Pair binding on a seven-site cluster with 16 bonds in the repulsive Hubbard model, over a range of U

The seven sites have one orbital each, and the 16 bonds are 1–2–3–4–5–6, 1–3, 1–4, 1–5, 1–6, 2–4, 2–5, 2–6, 3–5, 3–6, 3–7 and 4–6. The Hamiltonian is H = −t Σ hᵢⱼ + U Σ nᵢ↑nᵢ↓, where hᵢⱼ = Σσ (c†ᵢσ cⱼσ + h.c.) hops along a bond. Here t = 1, so energies are in units of t.

E(N) is the lowest energy of this finite model with N electrons, and Δ = E(6) + E(4) − 2E(5) is negative when a pair binds. What is its sign throughout 4 ≤ U ≤ 12?

Lower bounds are rounded down, intervals where Δ's sign is proved are rounded inwards, and those that contain a change of sign outwards. Percentages come from the printed intervals.

The one-electron levels are −5.034, −0.513, 1 (four times) and 1.548, so five free electrons leave an open shell, with one in the four orbitals at 1. Values on a grid prove nothing in between, but each E is a minimum of functions linear in U, and so is concave. It therefore lies above the chord through any two lower bounds, between their points, and below the straight line ⟨H(U)⟩ of any one trial state, whose slope is that state's number of doubly occupied sites. The lower bounds below come from verified Cholesky factorizations (the numbers of multiplets are 441 for N = 4, 735 for N = 5 and 1225 for N = 6; 2.5 s in all), and the lines from the lowest state at each point, rounded upwards.

U | E(4) ≥ | line above E(4) | E(5) ≥ | line above E(5) | E(6) ≥ | line above E(6)
4 | −8.8747 | −10.1958 + 0.3303U | −7.3812 | −9.0229 + 0.4105U | −5.9362 | −7.8676 + 0.4829U
5 | −8.5786 | −9.9057 + 0.2655U | −7.0125 | −8.6663 + 0.3308U | −5.5008 | −7.4617 + 0.3922U
6 | −8.3382 | −9.6444 + 0.2178U | −6.7130 | −8.3388 + 0.271U | −5.1446 | −7.0843 + 0.3233U
7 | −8.1392 | −9.412 + 0.1819U | −6.4659 | −8.0434 + 0.2254U | −4.8490 | −6.7396 + 0.2701U
8 | −7.9717 | −9.2056 + 0.1543U | −6.2596 | −7.42 + 0.1451U | −4.6006 | −6.4274 + 0.2284U
8.6 | −7.8834 | −9.0927 + 0.1407U | −6.1759 | −7.3287 + 0.1341U | −4.4700 | −6.2548 + 0.2076U
9 | −7.8287 | −9.0216 + 0.1326U | −6.1236 | −7.2697 + 0.1274U | −4.3895 | −6.1456 + 0.1952U
12 | −7.5330 | −8.3521 + 0.0683U | −5.8033 | −6.875 + 0.0894U | −3.9140 | −5.4553 + 0.1285U

The lines above E(5) from U = 9 and 12 meet at U ≈ 10.387, at a height of −5.9464. The rival chord, under the mean of E(4) and E(6), is at −5.9308 there and clears both ends too, so Δ > 0 on that whole interval. Between U = 5 and 4, the chord under E(5) minus the line −8.6837 + 0.32885U above the mean of E(4) and E(6) goes from 0.02695 to −0.0129, which gives Δ < 0 from 5 down to 4.324. Between U = 9 and 8.6, the chord under the mean of E(4) and E(6) minus the line −7.2697 + 0.1274U above E(5) goes from 0.0140 to −0.00264, which gives Δ > 0 from 9 down to 8.664. The points were chosen one at a time, each near the middle of a long stretch that was still open. Using every interval's chords and the lines from its two ends, they decide this much:

point added | proved | share of the range left open
4 and 12 | Δ < 0 on (4, 4.11); Δ > 0 on (11.35, 12) | 91%
8 | Δ < 0 on (4, 4.19) and (7.71, 8.33); Δ > 0 on (10.47, 12) | 71%
6 | Δ < 0 on (4, 4.33), (5.56, 6.63) and (7.27, 8.33); Δ > 0 on (10.47, 12) | 50%
9 | Δ < 0 on (4, 4.33), (5.56, 6.63) and (7.27, 8.47); Δ > 0 on (8.72, 12) | 27%
5 | Δ < 0 on (4, 6.63) and (7.27, 8.47); Δ > 0 on (8.72, 12) | 11%
7 | Δ < 0 on (4, 8.47); Δ > 0 on (8.72, 12) | 3.1%
8.6 | Δ < 0 on (4, 8.603); Δ > 0 on (8.637, 12) | 0.43%

Δ changes sign somewhere in 8.603 ≤ U ≤ 8.637. Repulsion alone thus binds a pair here: at U = 6, two copies of the cluster gain at least 0.0561 (in units of t) by holding 4 and 6 electrons instead of 5 each.